Lower bounds from spin-reflection positivity for a C₁₂H₁₂ non-Kekulé diradical with one square in the Pariser–Parr–Pople model

The molecule is C₁₂H₁₂, with the SMILES [CH2]C(=CC=C)C=C([CH2])C1=CC=C1. Its 12 carbons, numbered in that order, have one π orbital each, and the 12 bonds are 1–2–3–4–5, 6–7–8, 9–10–11–12, 2–6, 7–9 and 9–12. The Hamiltonian is H = −t Σ hᵢⱼ + U Σ nᵢ↑nᵢ↓ + Σ Vᵢⱼ(nᵢ − 1)(nⱼ − 1), where hᵢⱼ = Σσ (c†ᵢσ cⱼσ + h.c.) hops along a bond. Here t = 2.4 eV and U = 11.26 eV. The geometry is idealized as flat, with bonds of 1.4 Å, regular rings, radial bonds from the rings and 120° angles in the chains; 6–2–3–4, 3–2–6–7, 2–3–4–5, 2–6–7–9 and 6–7–9–10 are trans. The last sum has each pair of atoms once. At r Å apart, Vᵢⱼ is Ohno's form U/√(1 + (Ur/14.4)²) rounded to 0.01 eV, which at the shortest distances gives 7.59 eV at 1.40 Å, 6.11 eV at 1.98 Å and 5.25 eV at 2.425 Å.

E(M) is the lowest energy of this finite lattice model with 12 π electrons and Sᶻ = M, that is, with total spin at least M. We certify these energies and the spin gap.

Bounds are rounded outwards (lower ones down, upper ones up), unless marked ≈. Differences and percentages come from the printed numbers.

Atoms 1, 3, 5, 6, 8, 9 and 11 form one sublattice, against five in the other, and we start from half the difference, M = 1. Exchange particles and holes for the down spins, with a sign on one sublattice. A state becomes a 792×792 matrix W, indexed by the occupations a of seven up electrons and b of seven down holes. H acts as L(W) = TW + WT + D∘W, where T is the spinless hopping, ∘ multiplies entries, and D(a, b) = ½Σᵢⱼ Vᵢⱼ(aᵢ − bᵢ)(aⱼ − bⱼ) with Vᵢᵢ = 11.26 eV. Moving one electron from atom 1 to 2 costs D = 11.26 − 7.59 = 3.67 eV. The matrix V has no eigenvalue below 1.75 eV, so the cross term −a·Vb is minus a Gram matrix.

Replacing a Hermitian W by |W| can't raise that term and changes no other, so some lowest state has W₀ ⪰ 0 (Lieb). If W ≻ 0 and L(W) ⪰ eW, then E(1) tr(W₀W) = tr(W₀L(W)) ≥ e tr(W₀W). This matrix form of Barta's bound needs only 792×792 factorizations for 627,264 amplitudes. The Hückel levels are ±5.472, ±4.625, ±3.394, ±2.503 and 0 (four times) eV. W = 1 has L(W) = 2T, so the lowest seven give e ≈ 2×(−15.994) = −31.988 eV. The best determinant found gives −22.11347 eV and a converged Lanczos vector −23.13126 eV. Errors below are measured from the latter, as shares of the correlation energy between the two, 1.01779 eV.

The matrix exp(−βT) is a projected spin-density-wave state, and multiplying its entries by exp(−gD), a Jastrow factor, keeps it positive (β and g are in 1/eV). With tr W² = 1 and δ = 10⁻⁷ added to the diagonal, the largest e and the Rayleigh quotient bracket E(1) (a dash is below −100):

β | g = 0 | g = 0.02 | g = 0.05 | g = 0.07 | g = 0.1
0.3 | [−35, −21.3] | [−25.9, −21.1] | [−24.8, −20.5] | [−25.1, −20.0] | [−25.6, −19.1]
0.5 | [–, −22.1] | [−72, −22.41] | [−27.6, −22.53] | [−24.12, −22.42] | [−24.6, −22.0]
0.7 | [–, −21.8] | [–, −22.32] | [−39, −22.77] | [−26.6, −22.86] | [−24.7, −22.72]
1.5 | [–, −21.0] | [–, −21.7] | [−65, −22.50] | [−47, −22.77] | [−36, −22.88]
3 | [–, −20.9] | [–, −21.7] | [−82, −22.44] | [−76, −22.72] | [−77, −22.86]
10 | [–, −20.9] | [–, −21.7] | [–, −22.44] | [–, −22.72] | [–, −22.86]

The best lower bound here, at β = 0.5 and g = 0.07, errs by 97%, and the best upper bound, at β = 1.5 and g = 0.1, by 25%. The latter state's own lower bound is worse than that of W = 1. Lanczos vectors grown from W = 1 needn't be positive, so δ is tuned for their lower bounds.

steps | least eigenvalue of W | δ | E(1) ≥ | error | E(1) ≤ | error
4 | −0.02 | 0.03 | −26.20 | 302% | −19.239 | 382%
8 | −0.01 | 0.03 | −24.70 | 154% | −22.800 | 33%
12 | −0.002 | 0.03 | −26.19 | 301% | −23.038 | 9.2%
16 | −0.004 | 0.1 | −26.81 | 361% | −23.062 | 6.8%
24 | −8×10⁻⁴ | 0.01 | −24.72 | 156% | −23.1218 | 0.93%
32 | −4×10⁻⁴ | 0.01 | −26.00 | 282% | −23.1285 | 0.27%
48 | −8×10⁻⁵ | 0.003 | −25.44 | 227% | −23.13117 | 0.0088%

After 153 Lanczos steps, W's eigenvalues begin 0.773, 0.478, 0.200, 0.138 and 0.120, and 11 of the 792 are below 10⁻⁷. With δ = 10⁻⁹ it proves −23.13127 ≤ E(1) ≤ −23.13126 eV, in 13 s. Other sectors go the same way.

M | size of W | free electrons | E(M) ≥ | E(M) ≤ | E(M) − E(M − 1)
0 | 924 | −31.988 | −23.1313 | −23.1312 | –
1 | 792 | −31.988 | −23.1313 | −23.1312 | [−0.0001, 0.0001]
2 | 495 | −31.988 | −22.8626 | −22.8625 | [0.2686, 0.2688]
3 | 220 | −26.982 | −18.9584 | −18.9583 | [3.9041, 3.9043]
4 | 66 | −20.194 | −14.1180 | −14.1179 | [4.8403, 4.8405]
5 | 12 | −10.944 | −7.6067 | −7.6066 | [6.5112, 6.5114]
6 | 1 | 0.000 | 0.0000 | 0.0000 | [7.6066, 7.6067]

So E(1) belongs to a triplet, no state lies more than 0.0001 eV below it, and the lowest state of higher spin is 0.2686 to 0.2688 eV above it, against 0.000 eV for free electrons.